Casimir bounds for a Heisenberg magnet on an infinite decorated chain of five sites per cell

Site i has spin sᵢ and spin vector Sᵢ (ħ = 1). H is the sum of h over all shifts of the site numbers by multiples of 5. Enclose the ground-state energy per cell, e₀, for
  (a) h = 5S₁·S₂ + 2S₁·S₃ + 2S₃·S₄ + 2S₃·S₅ + 5S₅·S₆, with spin 1 on sites 1, 2 and 5; 1/2 on sites 3 and 4
  (b) h = 4S₁·S₂ + S₁·S₃ + S₃·S₄ + S₃·S₅ + 2S₅·S₆, with all spins 1/2
  (c) h = S₁·S₂ + S₁·S₃ + S₃·S₄ + 2S₃·S₅ + 2S₅·S₆, with all spins 1/2
  (d) h = 3S₁·S₂ + 2S₁·S₃ + 3S₃·S₄ + 3S₃·S₅ + S₅·S₆, with all spins 1/2

Bounds are rounded outwards (lower ones down, upper ones up). Percentages come from the rounded numbers as printed.

(a) Giving each term its own lowest eigenvalue, e₀ ≥ −51/2. Larger blocks can do better, and the addition of angular momenta solves some of them. Translates of a term count as the same term.

If the spins of two groups of sites add up to p ≥ q, the scalar product of their spin vectors is at least −q(p + 1). Allowing stars (a site with some of its neighbours), write h as the sum of the left sides in
  5S₆·(S₅ + S₇) ≥ −5·1·3 = −15
  2S₃·(S₁ + S₄ + S₅) ≥ −2·(1/2)·(7/2) = −7/2
So e₀ ≥ −37/2 = −18.5.

For an upper bound, take the state, repeated every ten sites, with
  S₁₀ + S₁₂ (spin 2) and S₈ + S₁₁ (spin 3/2) coupled to spin 1/2 up, with scalar product −9/2 and ⟨S₈ᶻ⟩ = −1/6, ⟨S₁₀ᶻ⟩ = ⟨S₁₂ᶻ⟩ = 1/2, ⟨S₁₁ᶻ⟩ = −1/3
  S₅ + S₇ (spin 2) and S₃ + S₆ (spin 3/2) coupled to spin 1/2 down, with scalar product −9/2 and ⟨S₃ᶻ⟩ = 1/6, ⟨S₅ᶻ⟩ = ⟨S₇ᶻ⟩ = −1/2, ⟨S₆ᶻ⟩ = 1/3
  S₄ᶻ = −1/2, S₉ᶻ = 1/2
In a group of sites at its largest spin p, Sᵢ acts as sᵢ/p times the group's spin, and an inner bond gives sᵢsⱼ. The moments follow from a rule: if spins p and q are coupled to total spin S with Sᶻ = S, the first has the mean z component [S(S+1) + p(p+1) − q(q+1)]/(2S + 2). A bond between separate factors of the state gives ⟨Sᵢᶻ⟩⟨Sⱼᶻ⟩. Two cells give e₀ ≤ [5·(−3/2) + 2·(−1/3)·(1/6) + 2·(1/6)·(−1/2) + 2·(−3/4) + 5·(−3/2) + 5·(−3/2) + 2·(1/3)·(−1/6) + 2·(−1/6)·(1/2) + 2·(−3/4) + 5·(−3/2)]/2 = −151/9 ≤ −16.7777.

Hence −18.5 ≤ e₀ ≤ −16.7777, a gap of 10% of the trial energy's depth below the spectrum's mean (at 0). A ring of 10 sites gives −17.843 (uncertified).

(b) Term by term, e₀ ≥ −27/4.

Allowing stars, write h as the sum of the left sides in
  2S₁·S₂ ≥ −2·(1/2)·(3/2) = −3/2
  2S₆·(S₅ + S₇) ≥ −2·(1/2)·2 = −2
  S₃·(S₁ + S₄ + S₅) ≥ −(1/2)·(5/2) = −5/4
The shared terms add up: 2 + 2 = 4 for S₁·S₂. So e₀ ≥ −19/4 = −4.75.

For an upper bound, take the state, repeated every five sites, with
  S₃ and S₄ + S₅ (spin 1) coupled to spin 1/2 up, with scalar product −1 and ⟨S₃ᶻ⟩ = −1/6, ⟨S₄ᶻ⟩ = ⟨S₅ᶻ⟩ = 1/3
  the singlet S₁·S₂ = −3/4
This gives ⟨h⟩ = 4·(−3/4) − 1/2 − 1/2 = −4.

Hence −4.75 ≤ e₀ ≤ −4, a gap of 19% of the trial energy's depth below the spectrum's mean (at 0). A ring of 10 sites gives −4.282.

(c) Term by term, e₀ ≥ −21/4.

Allowing stars, write h as the sum of the left sides in
  S₆·(S₅ + S₇) ≥ −(1/2)·2 = −1
  S₃·(S₁ + S₄ + S₅) ≥ −5/4
  S₅·(S₃ + S₆) ≥ −1
Here 1 + 1 = 2 for S₅·S₆, S₃·S₅. So e₀ ≥ −13/4 = −3.25.

For an upper bound, take the state, repeated every five sites, with
  S₄ + S₅ (spin 1) and S₃ + S₆ (spin 1) coupled to spin 0, with scalar product −2
  S₂ᶻ = 1/2
This gives ⟨h⟩ = −1/2 + 2·(−1/2) + 2·(−1/2) = −5/2 = −2.5.

Hence −3.25 ≤ e₀ ≤ −2.5, a gap of 30% of the trial energy's depth below the spectrum's mean (at 0). A ring of 10 sites gives −2.938.

(d) Term by term, e₀ ≥ −9.

Allowing stars, write h as the sum of the left sides in
  2S₁·S₂ ≥ −2·(1/2)·(3/2) = −3/2
  S₆·(S₅ + S₇) ≥ −1
  S₃·(S₄ + S₅) ≥ −1
  2S₃·(S₁ + S₄ + S₅) ≥ −2·(1/2)·(5/2) = −5/2
Here 2 + 1 = 3 for S₁·S₂; 1 + 2 = 3 for S₃·S₄, S₃·S₅. So e₀ ≥ −6.

For an upper bound, take the state, repeated every five sites, with
  S₃ and S₄ + S₅ (spin 1) coupled to spin 1/2 up, with scalar product −1 and ⟨S₃ᶻ⟩ = −1/6, ⟨S₄ᶻ⟩ = ⟨S₅ᶻ⟩ = 1/3
  the singlet S₁·S₂ = −3/4
This gives ⟨h⟩ = 3·(−3/4) + 3·(−1/2) + 3·(−1/2) = −21/4 = −5.25.

Hence −6 ≤ e₀ ≤ −5.25, a gap of 14% of the trial energy's depth below the spectrum's mean (at 0). A ring of 10 sites gives −5.489.